A random-field ferromagnet on the maple-leaf lattice, repeating every 24 sites

The infinite maple-leaf lattice consists of the integer points (x, y) with x + 3y not divisible by 7, with metric R² = x² + xy + y². Spins σ = ±1 have H = −Σ J σσ′ − Σ η σ, with bonds on the pairs at R² = 1. The couplings have periods (6,−2) and (2,4). A cell's sites are a (4,−1), b (5,−1), c (1,0), d (2,0), e (3,0), f (4,0), g (5,0), h (0,1), i (1,1), j (2,1), k (3,1), l (5,1), m (6,1), n (0,2), o (2,2), p (3,2), q (4,2), r (5,2), s (6,2), t (1,3), u (2,3), v (3,3), w (4,3), x (1,4). Two letters name a bond, which may cross into the next cell. Unless listed, J = 1 and η = 0.

Sample 1: η = −1 on b; η = −2 on r; η = 4 on h; η = −5 on g, j; η = 5 on w.
Sample 2: η = −1 on c, f, k; η = 1 on g; η = −2 on m; η = 2 on n; η = −3 on a, q; η = 3 on d, h, i, t; η = 4 on e; η = −5 on l.
Sample 3: η = −1 on j, m, v; η = 1 on b, c, h, n, r, u; η = −2 on p; η = 2 on i; η = −3 on a, k, o, s; η = 3 on x; η = −4 on e; η = 4 on d, q, w; η = −5 on l; η = 5 on g.
Sample 4: η = −1 on l; η = 1 on q; η = −2 on w; η = 2 on i; η = −3 on c, u, v; η = 3 on e, k, r, t, x; η = −4 on a, g; η = 4 on f; η = −5 on d, m, n, p; η = 5 on j, s.

Bound each sample's ground-state energy per cell, E₀, over all configurations of the infinite lattice.

Per cell, E = −S + 2W, where S is the sum of the strengths |J| and |η|, and W is that sum over the broken (positive) terms. A path of bonds between opposite fields, written [a…b], must break a bond or an end's field. If such paths are weighted so that those through each term add to at most its strength, their total weight is at most W. Those tried here repeat no letter and have at most 6 terms.

Sample 1 has S = 82. Its shortest candidates have 3 terms ([bh], [gh], [rw]), and the best weights give W ≥ 3. Breaking bh, gh, rw in every cell would pay for these, but gives [gnh] no break. Allowing up to 4, 5 terms (9, 32 candidates) gives 7, 9.
The certificate puts weight 1 on [bh], [gh], [rw], [gnh], [hij], [glqw], [jedw], [jdcw], [rqvw]. So E₀ ≥ −82 + 2·9 = −64.
Setting σ = +1 only on w breaks cw, dw, qw, rw, vw, h (a single letter is a field), so W = 9 and E₀ = −64. The shortest paths proved 33% of W.

Sample 2 has S = 95. Its shortest candidates have 3 terms ([ae], [cd], [ch], [ci], [ef], [ek], [fg], [gl], [ln], [mn], [mt]), and the best weights give W ≥ 8. Breaking ae, ek, gl, ln, mn, mt, c, f in every cell would pay for these, but gives [afg] no break. Allowing up to 4, 5, 6 terms (57, 216, 758 candidates) gives 12, 31/2, 16.
The certificate puts weight 1 on [ae], [ci], [ek], [fg], [ln], [mt], [afe], [abh], [hgl], [lmn], [dcvq], [dwrl], [hcwq], [msxt], [ijopq], [lqrst]. So E₀ ≥ −95 + 2·16 = −63.
Setting σ = +1 on the whole cell breaks a, c, f, k, l, m, q, so W = 16 and E₀ = −63. The shortest paths proved 50% of W.

Sample 3 has S = 114. Its shortest candidates have 3 terms ([ab], [ax], [cv], [de], [dj], [gl], [ij], [ln], [lq], [lr], [mn], [mr], [ou], [pq], [pu], [qv], [rs], [sx], [uv], [vw]), and the best weights give W ≥ 12. Breaking ab, ax, de, gl, lq, pq, sx, j, n, r, u, v in every cell would pay for these, but gives [afb] no break. Allowing up to 4, 5 terms (119, 504 candidates) gives 20, 22.
The certificate puts weight 1 on [ab], [ax], [cv], [de], [gl], [ij], [lq], [ln], [ou], [rs], [djk], [gfk], [lrq], [mrw], [opq], [pvw], [stx], [efbg], [hbxs], [inml], [otux], [puvq]. So E₀ ≥ −114 + 2·22 = −70.
Setting σ = +1 only on c, d, g, h, i, n, q, r, v, w breaks bg, bh, de, dj, fg, gl, ij, ln, lq, lr, mn, mr, pq, pv, rs, uv, b, u, v, x, so W = 22 and E₀ = −70. The shortest paths proved 55% of W.

Sample 4 has S = 132. Its shortest candidates have 3 terms ([ae], [af], [as], [ax], [ci], [de], [di], [dj], [fg], [in], [kp], [lq], [lr], [mr], [ms], [mt], [pq], [qv], [qw], [rw], [tu], [ux]), and the best weights give W ≥ 18. Breaking ae, af, as, ax, de, dj, fg, kp, lr, mr, ms, mt, rw, tu, ux, i, q in every cell would pay for these, but gives [abf] no break. Allowing up to 4, 5 terms (122, 466 candidates) gives 23, 24.
The certificate puts weight 1 on [af], [ae], [as], [ax], [di], [de], [dj], [fg], [in], [kp], [mr], [mt], [ms], [qw], [rw], [tu], [ux], [cij], [gbx], [kop], [lrs], [rqv], [tou], [fbhn]. So E₀ ≥ −132 + 2·24 = −84.
Setting σ = +1 only on e, f, j, k, o, s, t, x breaks ae, af, as, ax, bf, bx, de, dj, fg, ij, kp, ms, mt, op, ou, rs, tu, ux, i, q, r, so W = 24 and E₀ = −84. The shortest paths proved 75% of W.

All this took 0.6 s, with the cell's paths already listed.